Enclosing the natural occupation numbers of norharmane

Norharmane, C₁₁H₈N₂, has the SMILES c1ccc2c(c1)[nH]c1cnccc12, whose order numbers its heavy atoms. It is held planar, with these (y, z) in Å: C1 (0.30, −3.22), C2 (−1.06, −2.85), C3 (−1.44, −1.51), C4 (−0.44, −0.53), C5 (0.93, −0.92), C6 (1.31, −2.26), N7 (1.71, 0.22), C8 (0.90, 1.34), C9 (1.21, 2.71), N10 (0.25, 3.64), C11 (−1.03, 3.24), C12 (−1.45, 1.91), C13 (−0.46, 0.92). Hydrogens lie on the outer bisectors, with C–H = 1.09 Å and N–H = 1.01 Å. Ĥ is the Coulomb Hamiltonian of 8 of its 14 valence π electrons (80 electrons in all are frozen) in 8 orbitals: π₄² π₅² π₆² π₇² of Hartree–Fock (RHF) in 6-31G, and the lowest 4 of the 6 virtual π combinations closest to the STO-3G space. Its rounded integrals define a finite-basis problem, not the continuum one. Energies are in mEh, with totals counted from E(RHF) = −529.913 Eh. The Fock levels are π₄ −408 (25% on C13), π₅ −353 (15% each on C12 and C3), π₆ −308 (20% on C1), π₇ −292 (21% on N7), π₈ 158 (16% on N10), π₉ 211 (17% each on C11 and C8), π₁₀ 254 and π₁₁ 267 (22% on C1). Percentages are uncertified weights of orbitals on atoms and, below, of vectors in excitations i → a of the RHF determinant (only the largest are listed).

ψ is the lowest of 1764 ¹A′ states (in Cs), and n₁ ≥ … ≥ n₈ are the eigenvalues of its spin-summed one-electron density matrix. Given sharp floors L under its energy and β under the next level, bound them from the energies E and occupations of trial states φ: configuration interaction with at most a given number of unpaired electrons, the seniority. Bounds are rounded outwards. Widths are taken from the printed bounds; other table entries, intermediate steps and diagnostics use unrounded values.

As an exception, sums of occupations come from their rounded bounds. The margin (±) from Weyl's inequality is rounded up.

The second ¹A′ level (68% π₇ → π₈), rounded down, is β = 216. A verified Cholesky factorization of Ĥ − β plus a rank-one term proves that only ψ lies below it (this step needs the whole matrix, and is not timed below). A converged Temple bound gives L ≈ −65.254. By Eckart, the angle between φ and ψ has sin²θ ≤ (E − L)/(β − L). Half of any orbital's occupation is a probability, sin²α, and no measurement separates two states by more than their angle, so α moves by at most θ. By min–max this holds for each n_k.

Seniority 4 lies 0.77403 above L, so θ ≤ arcsin √(0.77403/281.254) ≈ 0.05249. Its n₅ = 0.0557 has α = 0.1677, so ψ's lies between 2 sin²(0.1677 − θ) and 2 sin²(0.1677 + θ), in [0.026, 0.096]. Its n₄ = 1.9488 has α = 1.4101, so ψ's lies between 2 sin²(1.4101 − θ) and 2 sin²(1.4101 + θ), in [1.910, 1.977]. Weyl's inequality with the trace distance gives only n₅ = 0.0557 ± 0.105, which does not even prove it positive. The last column divides by the uncertified true n₅ = 0.0576.
φ | dimension | ms to find φ | E − L | θ ≤ | true θ (uncertified) | n₄ of φ | of ψ | n₅ of φ | of ψ | width/n₅
RHF | 1 | <0.1 | 65.3 | 0.503 | 0.30 | 2 | [1.535, 2] | 0 | [0, 0.465] | 8.1
seniority 0 | 70 | 1 | 46.8 | 0.421 | 0.25 | 1.9870 | [1.538, 2] | 0.0146 | [0, 0.470] | 8.2
seniority 2 | 630 | 57 | 44.6 | 0.410 | 0.24 | 1.9832 | [1.537, 2] | 0.0183 | [0, 0.469] | 8.1
seniority 4 | 1470 | 680 | 0.774 | 0.0525 | 0.023 | 1.9488 | [1.910, 1.977] | 0.0557 | [0.026, 0.096] | 1.2
seniority 6 | 1750 | 1400 | 0.471 | 0.0410 | 0.017 | 1.9480 | [1.918, 1.971] | 0.0566 | [0.032, 0.087] | 0.95

With seniority 6's θ ≤ 0.0410:
occupation | φ's natural orbital | in φ | α | in ψ
n₁ | 88% π₄ | 1.9677 | 1.4435 | [1.943, 1.986]
n₂ | 85% π₅ | 1.9595 | 1.4280 | [1.933, 1.980]
n₃ | 87% π₇ | 1.9527 | 1.4165 | [1.924, 1.975]
n₄ | 86% π₆ | 1.9480 | 1.4088 | [1.918, 1.971]
n₅ | 98% π₈ | 0.0566 | 0.1690 | [0.032, 0.087]
n₆ | 95% π₉ | 0.0453 | 0.1511 | [0.024, 0.073]
n₇ | 92% π₁₀ | 0.0366 | 0.1357 | [0.017, 0.062]
n₈ | 88% π₁₁ | 0.0336 | 0.1299 | [0.015, 0.058]

The weak occupations, from n₅ on, add up to [0.08, 0.28], while 8 less the others gives [0.08, 0.29]. Between 0.02 and 1.98, a common rule for choosing active orbitals, lie n₃ to n₆, and n₁, n₂, n₇ and n₈ remain undecided. Lowering L by 0.1 would widen n₅ to [0.030, 0.091], by 1 to [0.018, 0.115] and by 10 to [0, 0.248].